Delsarte–Yudin and Cohn–Woo three-point bounds for 45 particles on the sphere S³ with the Yukawa repulsion exp(−2r)/r

N = 45 classical particles lie on the unit sphere in ℝ⁴, and r is the chord between two. The energy E sums exp(−2r)/r over all 990 pairs, and E₀ is its minimum.

Bounds are rounded outwards (lower ones down, upper ones up). The percentages that pairs and triples leave or close come from the printed bounds, and shares of the slack are rounded so that they add up.

Write exp(−2r)/r as f(t), with t = x·y = 1 − r²/2. The zonal polynomials of S³ are P₁ = t, P₂ = (4t² − 1)/3, P₃ = 2t³ − t, P₄ = (16t⁴ − 12t² + 1)/5, P₅ = (16t⁵ − 16t³ + 3t)/3, P₆ = (64t⁶ − 80t⁴ + 24t² − 1)/7, … By the addition theorem, each structure factor S_k = 1 + (2/45) Σ_pairs P_k(t) is a sum of squares. For h = Σ c_k P_k,
E = 1012.5 c₀ − 22.5 h(1) + Σ_pairs (f − h) + 22.5 Σ_(k≥1) c_k S_k,
so E₀ ≥ 1012.5 c₀ − 22.5 h(1) if h ≤ f and c₁, c₂, … ≥ 0.

Where should h touch f? The uniform moments are ⟨t^j⟩ = 0, 1/4, 0, 1/8, 0, 5/64, 0, 7/128, … If S₁ to S_m vanished, a particle's 44 partners would have Σ t^j = 45⟨t^j⟩ − 1 = −1, 41/4, −1, 37/8, −1, 161/64, −1, 187/128, … up to j = m. Rule m, the Gauss or Radau quadrature for these sums, puts w partners at each root t of a polynomial. As f's derivatives are nonnegative, its Hermite interpolant there is an h ≤ f. Each has c_k ≥ 0, and proves E₀ ≥ 22.5 Σ w f. The last column is the rule's own 1 + Σ w P_(m+1)(t), which no real configuration can make negative. All entries are calculated from the unrounded t and w.
m | polynomial | t (w) | f(t) | lower bound | S_(m+1)
1 | 44t + 1 | −0.023 (44) | 0.04003 | 39.6 | −14
2 | (t + 1)(172t − 37) | −1 (8.61), 0.215 (35.39) | 0.009158, 0.06514 | 53.6 | −15
3 | 160t² + 12t − 37 | −0.520 (21.33), 0.445 (22.67) | 0.01755, 0.1154 | 67.2 | −7.0
4 | (t + 1)(222t² − 50t − 37) | −1 (2.97), −0.311 (23.65), 0.536 (17.38) | 0.009158, 0.02423, 0.1512 | 72.65 | −6.8
5 | 62t³ + 12t² − 27t − 2 | −0.730 (10.05), −0.073 (21.03), 0.609 (12.91) | 0.01303, 0.03648, 0.1927 | 76.21 | −3.1
6 | (t + 1)(80t³ − 6t² − 30t + 1) | −1 (1.23), −0.593 (12.71), 0.033 (18.81), 0.635 (11.25) | 0.009158, 0.01578, 0.04457, 0.2117 | 77.223 | −1.4
7 | 48t⁴ + 32t³ − 24t² − 12t + 1 | −0.882 (3.34), −1/2 (12.5), 0.074 (17.38), 0.641 (10.78) | 0.01064, 0.01807, 0.04829, 0.2171 | 77.418 | 3.3
At m = 8, the rule has a root outside (−1, 1). Rule 7 has S₉ = 5.0, S₁₀ = −2.0, S₁₁ = −0.93, S₁₂ = 1.8, S₁₃ = 0.57. Imposing S_k ≥ 0 up to k = 24 gives 77.480.

For an explicit h of degree 5, round the nodes to −0.7, −0.7, −0.1, −0.1, 0.6, 0.6 (doubled where h is tangent). Calculated unrounded and shown to 5 decimals, f's divided differences are
order 0: 0.01357, 0.01357, 0.03471, 0.03471, 0.18688, 0.18688
order 1: 0.01871, 0.03523, 0.06258, 0.21739, 0.65148
order 2: 0.02753, 0.04559, 0.22115, 0.62013
order 3: 0.0301, 0.13505, 0.56998
order 4: 0.08073, 0.33456
order 5: 0.19525
h = 0.01357 + 0.01871(t + 0.7) + 0.02753(t + 0.7)² + 0.0301(t + 0.7)²(t + 0.1) + 0.08073(t + 0.7)²(t + 0.1)² + 0.19525(t + 0.7)²(t + 0.1)²(t − 0.6)
= 0.04146 + 0.07309t + 0.06613t² + 0.12412t³ + 0.27598t⁴ + 0.19525t⁵
= 0.09249 + 0.19617 P₁ + 0.20484 P₂ + 0.15969 P₃ + 0.08625 P₄ + 0.03661 P₅.
Here f − h = (t + 0.7)²(t + 0.1)²(t − 0.6)² f⁽⁶⁾(ξ)/720 ≥ 0, h(1) = 0.776 and E₀ ≥ 76.1.

Could real particles follow rule 7? Call its shells A, B, C, D. The polynomials ℓ_a = Σ ℓ_ak P_k that are 1 on shell a and 0 on the others are 0.0543 − 0.3414 P₁ + 0.2904 P₂ − 0.8998 P₃, 0.3333 − 0.3333 P₁ + 0.5 P₂ + 2 P₃, 0.314 − 0.1752 P₁ − 1.7841 P₂ − 1.6066 P₃, 0.2984 + 0.85 P₁ + 0.9938 P₂ + 0.5065 P₃. Sums of their products would be uniform averages, so a pair in shell c, at t, would carry 45 Σ ℓ_ak ℓ_bk P_k(t)/n_k − ℓ_a(1)δ_bc − ℓ_b(1)δ_ac triangles with the other sides a and b, where n_k = 1, 4, 9, 16 counts harmonics. The table uses the unrounded t and ℓ, and takes each triangle on one of its sides.
ab on c | Gram determinant | count
AA on A | −2.704 | −0.049
AB on A | −1.583 | 0.173
AC on A | −0.446 | −0.387
AD on A | 0.031 | 2.601
BB on A | −0.718 | −0.73
BC on A | 0.032 | 5.417
BD on A | 0.127 | 7.639
CC on A | 0.202 | 11.775
CD on A | −0.278 | 0.578
DD on A | −1.326 | −0.04
BB on B | 0 | 2.188
BC on B | 0.531 | 5.375
BD on B | 0.409 | 4.133
CC on B | 0.734 | 6.08
CD on B | 0.286 | 4.482
DD on B | −0.484 | 0.123
CC on C | 0.985 | 5.248
CD on C | 0.585 | 4.502
DD on C | 0.232 | 2.942
DD on D | 0.293 | 4.903
The count is negative for AA on A, AC on A, BB on A and DD on A. The count is positive, although a negative determinant forbids the triangle, for AB on A, CD on A and DD on B.

For three distinct particles x, y, z let u = x·y, v = x·z, p = y·z − uv and q = (1 − u²)(1 − v²). The zonal polynomials of the azimuths about x become Q₀ = 1, Q₁ = p, Q₂ = (3p² − q)/2, Q₃ = (5p³ − 3pq)/2, Q₄ = (35p⁴ − 30p²q + 3q²)/8, Q₅ = (63p⁵ − 70p³q + 15pq²)/8, … Averaged over triples, M_k[i, j] = 43⟨u^i v^j Q_k⟩ + ⟨u^(i+j) (1 − u²)^k⟩ is positive semidefinite, by the same addition theorem, and the Gram determinant requires q ≥ p². A semidefinite program adds this up to total degree D, and interval arithmetic verifies its bound.
D | moments | nearest shells t (w) with w > 0.06, uncertified | lower bound | seconds
14 | 146 | …, −0.47 (2.6), −0.15 (7.3), 0.13 (12.8), 0.63 (2), 0.65 (8.5) | 77.483 | 3.5
16 | 203 | …, −0.11 (7.2), 0.12 (11.6), 0.33 (0.7), 0.64 (8.6), 0.67 (1.9) | 77.514 | 11

The best of 1000 numerical descents has, numerically, 4 kinds of site (20 + 10 + 10 + 5), with t from −1 to 0.717. Its verified energy gives 77.514 ≤ E₀ ≤ 77.714. Random positions average 122.98, so the correlation energy (the amount that the upper bound saves) is 45.27. Pairs alone leave 0.52% of the correlation energy. Triples close 1.3% of that at D = 14 and 14.5% at D = 16, leaving 0.44%.

At D = 16 the gain over pairs (uncertified) falls to 26% without M₁, 46% without M₂, 61% without M₃ and 89% without M₅. It stays above 95% without any one of q ≥ p², M₀ and M₄. These tests don't cover the other constraints. S₁ to S₁₀ are 0, 0.00018, 0, 0.00026, 0, 0.00031, 0.018, 4.2, 2.4, 0 in the relaxed optimum (where 0 means under 10⁻⁴) and 0, 0, 0.0016, 0.0012, 0.0022, 0.0021, 0.23, 4.6, 1.0, 0.51 in the trial. On the trial, the certificate's slack comes from penalized triangles (78%), the S_k (6%) and smaller terms (16%). No pair's slack can exceed the gap, so interval bounds on it show that a ground state has every r ≥ 0.35.